Free energy of the spin-½ Heisenberg antiferromagnet in a field on the square lattice with two types of bond at T = 4

The infinite square lattice has sites A, B, C and D in each cell (x,y). With a bare letter meaning cell 0, the bonds of type 1 are the translates of A–B, A–B(−1,0), A–C and A–C(0,−1); those of type 2 are the translates of B–D, B–D(0,−1), C–D and C–D(−1,0). Each site has Pauli matrices σ = (X, Y, Z), and H is the sum of σᵢ·σⱼ over bonds of type 1, (1/2) σᵢ·σⱼ over bonds of type 2 and −4 Zᵢ over sites. Bound f = −T ln tr e^(−H/T) per site.

Bounds are rounded outwards (lower ones down, upper ones up). Gaps and their scale Δ come from the printed numbers, and Δ is rounded up.

Cover the lattice with copies of a tile of N sites. The product of their Gibbs states gives Nf ≤ −T ln tr e^(−H_tile/T) + ⟨cut bonds⟩ (Gibbs–Bogoliubov). For a lower bound, put bonds related by H's symmetries in one class, and divide each coupling in the tile by the share of its class that the tiles keep. H is then the mean of that tiling's symmetric images, and as f is concave in H, Nf is at least the scaled tile's free energy.

The tile 1 = A, 2 = B, 3 = C, 4 = D has these levels, with Sᶻ = ΣZᵢ/2.
total spin 0: −6, 0
total spin 1: (−3 − √17)/2, 0, (−3 + √17)/2
total spin 2: 3
These are without the field, which adds −8 Sᶻ.
The trace is e^(13/4) + e^(2.89) + e^(2) + e^(1.86) + e^(3/2) + … ≈ 72.006, and the cut bonds add 1.0291, so f ≤ −4.0194. Scaling 1–2, 1–3, 2–4, 3–4 by 2 makes the trace e^(3.78) + e^(3) + e^(5/2) + e^(2) + e^(1.78) + … ≈ 100.72, so f ≥ −4.6124.

These are the bounds from the tiles found to keep the most squared coupling, with times that leave out that search.
N | bonds kept | f ≥ | f ≤ | time
4 | 4 of 8 | −4.6124 | −4.0194 | 0.03 s
8 | 10 of 16 | −4.4637 | −4.0782 | 0.09 s
12 | 16 of 24 | −4.4230 | −4.0984 | 5 s

Now order the sites by y, then x, then letter. Give each a shield, a few earlier sites, and let h be its bonds to earlier sites plus its field. By strong subadditivity, f is at least the mean over sites of ⟨h⟩ − T[S(site and shield) − S(shield)]. Each term alone is at least −T ln λmax(R), where R is e^(−h/T) traced over the site.
A has the earlier neighbours B(−1,0), C(0,−1), and R has eigenvalues 2.535, 3.086, 3.807, 5.292. Its shield then grows by D(−1,0), D(0,−1).
B has the earlier neighbours A, D(0,−1), and R has eigenvalues 2.569, 2.957, 3.712, 4.542. Its shield then grows by C(1,−1), D(1,−1).
C has the earlier neighbours A, D(−1,0), and R has eigenvalues 2.569, 2.957, 3.712, 4.542. Its shield then grows by B, C(−1,0).
D has the earlier neighbours C, B, and R has eigenvalues 2.648, 3.086, 3.247, 3.895. Its shield then grows by C(1,−1), D(1,−1).
So −ln(5.292 × 4.542 × 4.542 × 3.895) gives f ≥ −6.06. The Markov entropy decomposition instead minimizes that mean over density matrices that agree wherever their images under H's symmetries overlap, with shields grown to k sites. Its gap to the best tiling's f ≤ −4.0984 is given relative to Δ = 1.49, the most that the best lower bound lets f lie below −T ln 2.
k | unknown averages | f ≥ | gap/Δ | time
2 | 21 | −4.3330 | 16% | 0.2 s
3 | 83 | −4.2574 | 11% | 0.3 s
4 | 405 | −4.2540 | 10% | 1 s

These are some uncertified averages in the density matrices that attain those bounds.
average | k = 2 | k = 3 | k = 4
⟨XX⟩ on A, B | −0.271 | −0.238 | −0.235
⟨ZZ⟩ on A, B | −0.048 | −0.029 | −0.027
⟨XX⟩ on B, D | −0.161 | −0.105 | −0.100
⟨ZZ⟩ on B, D | 0.191 | 0.226 | 0.228
⟨Z⟩ on A | 0.303 | 0.305 | 0.306
⟨Z⟩ on B | 0.470 | 0.488 | 0.489
⟨Z⟩ on D | 0.583 | 0.592 | 0.593
⟨ZZ⟩ on A, D(−1,0) | 0.259 | 0.208 | 0.201
⟨ZZ⟩ on B(−1,0), C(0,−1) | 0.331 | 0.268 | 0.267

With translations as the only lattice symmetry, k = 3 gives −4.2722. For comparison, the high-temperature series −T ln 2 − (79/8)T⁻¹ + (183/8)T⁻² − (2405/192)T⁻³ is no bound. It is set beside the bounds on f here.
T | k = 3 ≥ | tiles ≤ | series
16 | −11.625 | −11.584 | −11.621
8 | −6.478 | −6.397 | −6.447
4 | −4.258 | −4.098 | −4.007
2 | −3.526 | −3.213 | −2.171
1 | −3.466 | −2.942 | −0.219